Building the Kantorovich potential of four electrons on 10 sites of a square lattice

A finite lattice model has four electrons, at most one per site. The sites are A (2,0), B (0,1), C (1,1), D (2,1), E (0,2), F (1,2), G (2,2), H (1,3), J (2,3), K (2,4):

      A
  B C D
  E F G
    H J
      K

The Coulomb pair energy 120/r is rounded to w = 120, 85, 60, 54, 42, 40, 38, 33, 30 at squared distances r² = 1, 2, 4, 5, 8, 9, 10, 13, 16. The mean occupations are ρ = A 0.9, B 0.3, C 0.5, D 0.9, E 0.2, F 0.3, G 0.4, H 0.2, J 0.2, K 0.1. A plan is a mixture of configurations (lists of occupied sites) with these means, and V is the least mean repulsion of any plan. No quantum state with these occupations has less.

The pair energies are
   B   C   D   E   F   G   H   J   K
A 54  85 120  42  54  60  38  40  30
B    120  60 120  85  54  54  42  33
C        120  85 120  85  60  54  38
D             54  85 120  54  60  40
E                120  60  85  54  42
F                    120 120  85  54
G                         85 120  60
H                            120  85
J                                120

Given any potential u on the sites, call a configuration's repulsion minus its sum of u its net energy. If c is the lowest of the 210 net energies, averaging gives V ≥ c + Σ u_i ρ_i. Start from the potential of ρ less the one unit of charge nearest the site (its own first), rounded: u = A 222, B 172, C 274, D 285, E 168, F 245, G 244, H 163, J 157, K 111. The lowest is ACGK, with c = 358 − 222 − 274 − 244 − 111 = −493, so V ≥ −493 + 924.7 = 431.7.

If every lowest configuration has at most k electrons in a set S, but ρ(S) > k, raising u on S by δ gains δ(ρ(S) − k), until a fuller configuration ties. Each step scans many sets for an S with a large gain. It lists the configurations that are lowest, then one that ties with them soonest and its present net energy.
1. S = BCD has ρ = 1.7 but gets 1 from ACGK. ACDH has 2 there, at 477 − 222 − 274 − 285 − 163 = −467, so δ = 26. Now u = (222, 198, 300, 311, 168, 245, 244, 163, 157, 111), c = −519, V ≥ 449.9.
2. S = DG has ρ = 1.3 but gets 1 from ACDH, ACGK. ABDG has 2 there, at 468 − 222 − 198 − 311 − 244 = −507, so δ = 12. Now u = (222, 198, 300, 323, 168, 245, 256, 163, 157, 111), c = −531, V ≥ 453.5.
3. S = ADEFGHJK has ρ = 3.2 but gets 3 from ABDG, ACDH, ACGK. ADFK has 4 there, at 383 − 222 − 323 − 245 − 111 = −518, so δ = 13. Now u = (235, 198, 300, 336, 181, 258, 269, 176, 170, 124), c = −570, V ≥ 456.1.
4. S = ACDFGJ has ρ = 3.2 but gets 3 from ABDG, ACDH, ACGK, ADFK. ACDJ has 4 there, at 479 − 235 − 300 − 336 − 170 = −562, so δ = 8. Now u = (243, 198, 308, 344, 181, 266, 277, 176, 178, 124), c = −594, V ≥ 457.7.
5. S = DEFGHJ has ρ = 2.2 but gets at most 2 from ABDG, ACDH, ACDJ, ACGK, ADFK. ADEG has 3 there, at 456 − 243 − 344 − 181 − 277 = −589, so δ = 5. Now u = (243, 198, 308, 349, 186, 271, 282, 181, 183, 124), c = −604, V ≥ 458.7.
6. S = CFG has ρ = 1.2 but gets 1 from ABDG, ACDH, ACDJ, ADEG, ADFK. ACEG has 2 there, at 417 − 243 − 308 − 186 − 282 = −602, so δ = 2. Now u = (243, 198, 310, 349, 186, 273, 284, 181, 183, 124), c = −606, V ≥ 459.1.
7. S = BCDEF has ρ = 2.2 but gets 2 from ABDG, ACDH, ACDJ, ACEG, ADEG, ADFK. ABDF has 3 there, at 458 − 243 − 198 − 349 − 273 = −605, so δ = 1. Now u = (243, 199, 311, 350, 187, 274, 284, 181, 183, 124), c = −608, V ≥ 459.3.
8. S = FGHJ has ρ = 1.1 but gets 1 from ABDF, ABDG, ACDH, ACDJ, ACEG, ADEG, ADFK, CDEG. ACGH has 2 there, at 413 − 243 − 311 − 284 − 181 = −606, so δ = 2. Now u = (243, 199, 311, 350, 187, 276, 286, 183, 185, 124), c = −610, V ≥ 459.5.

The lowest configurations can now be mixed into ρ, and such a plan attains the bound:
probability | configuration | repulsion | sum of u
0.2 | ABDF | 54 + 120 + 54 + 60 + 85 + 85 = 458 | 1068
0.2 | ACDJ | 85 + 120 + 40 + 120 + 54 + 60 = 479 | 1089
0.1 | ABDG | 54 + 120 + 60 + 60 + 54 + 120 = 468 | 1078
0.1 | ACDH | 85 + 120 + 38 + 120 + 60 + 54 = 477 | 1087
0.1 | ACGH | 85 + 60 + 38 + 85 + 60 + 85 = 413 | 1023
0.1 | ADEG | 120 + 42 + 60 + 54 + 120 + 60 = 456 | 1066
0.1 | ADFK | 120 + 54 + 30 + 85 + 40 + 54 = 383 | 993
0.1 | CDEG | 120 + 85 + 85 + 54 + 120 + 60 = 524 | 1134
Hence V = 0.2·458 + 0.2·479 + 0.1·468 + 0.1·477 + 0.1·413 + 0.1·456 + 0.1·383 + 0.1·524 = 459.5, which is 98.5 below the mean field, Σ_{i<j} w_ij ρ_i ρ_j = 558. Relative to that 98.5, the gap was 28% initially, 6.1% after step 2, 1.8% after step 4, 0.41% after step 6 and 0.20% after step 7.

Other starting points would have given:
trial potential | u, rounded | lowest | V ≥ | gap
zero | 0, 0, 0, 0, 0, 0, 0, 0, 0, 0 | ABGK | 291 | 171%
the Hartree potential Σ_{j≠i} w_ij ρ_j | 234, 256, 334, 297, 257, 329, 316, 249, 250, 182 | ACEG | 392.2 | 68%
the Fermi–Amaldi potential, 3/4 of Σ_{j≠i} w_ij ρ_j | 175, 192, 251, 223, 193, 247, 237, 186, 187, 136 | ABGK | 388 | 73%